Stability against breakup of charges (+4, −1, −1, −2) of masses (1, 1, 1, 1)

Four point charges move in continuous three-dimensional space, with H = Σ pᵢ²/2mᵢ + Σᵢ<ⱼ qᵢqⱼ/rᵢⱼ and ħ = 1. Particles 1 to 4 have charges +4, −1, −1, −2 and masses 1, 1, 1, 1. E is the bottom of the spectrum, at zero total momentum, with identical particles symmetric in space. Labels such as 12 name groups of particles. Is there a bound state, and by how much?

All bounds are rounded outwards (lower ones down, upper ones up). Percentages come from the printed numbers and, except the first trial function's, are rounded down.

By the HVZ theorem the continuum starts at the lowest breakup into two fragments. A trial energy proves binding only against lower bounds on those. A fragment with no attraction counts as 0, and a pair with attraction −g/r and ν = 1/mᵢ + 1/mⱼ has −g²/(2ν). Triples are bounded below by a verified local energy (Barta) or by their pairs. Upper bounds come from Gaussians or from their own breakups. Rounded outwards:
12, 13: g = 4, ν = 2, energy −4
14: g = 8, ν = 2, energy −16
123: [−7.0772, −7.0569], at least 76% below its pair 12
124, 134: [−17.4824, −17.4508], at least 9.0% below its pair 14

The breakups, up to symmetry, are:
fragments | their charges | energy
124 + 3 | +1, −1 | [−17.4824, −17.4508]
14 + 23 | +2, −2 | −16
123 + 4 | +2, −2 | [−7.0772, −7.0569]
12 + 34 | +3, −3 | −4
234 + 1 | −4, +4 | 0
The lowest is 124 + 3. If the lowest breakup has oppositely charged fragments, their 1/r tail binds them. Here every breakup is of that type. So the system is bound whatever a trial function gives.

A first trial function is exp(−Σ aᵢⱼrᵢⱼ²), with a₁₂ = a₁₃ = 0.23, a₁₄ = 4.5 and the rest zero. Its kinetic energy is (3/2)Σaν ≈ (3/2)(2 × 0.23 × 2 + 4.5 × 2) ≈ 14.88. Each ⟨1/r⟩ is √(8/(πΩ)), where Ω is the pair's resistance in a network of conductances aᵢⱼ: Ω₁₂ = Ω₁₃ = 4.348, Ω₁₄ = 0.2222, Ω₂₃ = 8.696, Ω₂₄ = Ω₃₄ = 4.570. The potential energy is −8 × 0.7653 − 8 × 3.385 + 0.5411 + 4 × 0.7465 ≈ −29.68. The total, about −14.80, is 15% short of −17.4824.

Sums of such Gaussians, symmetrized and with every aᵢⱼ locally optimized as a random search adds terms, under a growing cap on their widths, give in ball arithmetic the upper bounds U. Margins are relative, and rounded down.
Gaussians | U | margin below −17.4824 | below −17.4508 (no proof) | seconds
1 | −15.28 | −12.6% | −12.5% | 0.02
3 | −17.61 | 0.729% | 0.912% | 0.08
8 | −18.03 | 3.13% | 3.31% | 0.3
20 | −18.1023 | 3.54% | 3.73% | 1.1
60 | −18.1172 | 3.63% | 3.81% | 2.2
200 | −18.1181 | 3.63% | 3.82% | 11

U first passes −17.4824 with three Gaussians. The system is bound, by at least 0.635. A separate splitting of H into triples gives E ≥ −18.295, so the binding energy is at most 0.845.

In the last trial state (⟨1/r⟩ is rounded so as to raise the energy, and ⟨r⟩ is uncertified):
pairs | qᵢqⱼ | ⟨1/r⟩ | ⟨r⟩ | ⟨r⟩ of the pair alone
12, 13 | −4 | 1.2441 | 1.28 | 0.750
14 | −8 | 3.9390 | 0.383 | 0.375
23 | +1 | 0.73648 | 1.83 | –
24, 34 | +2 | 1.1233 | 1.31 | –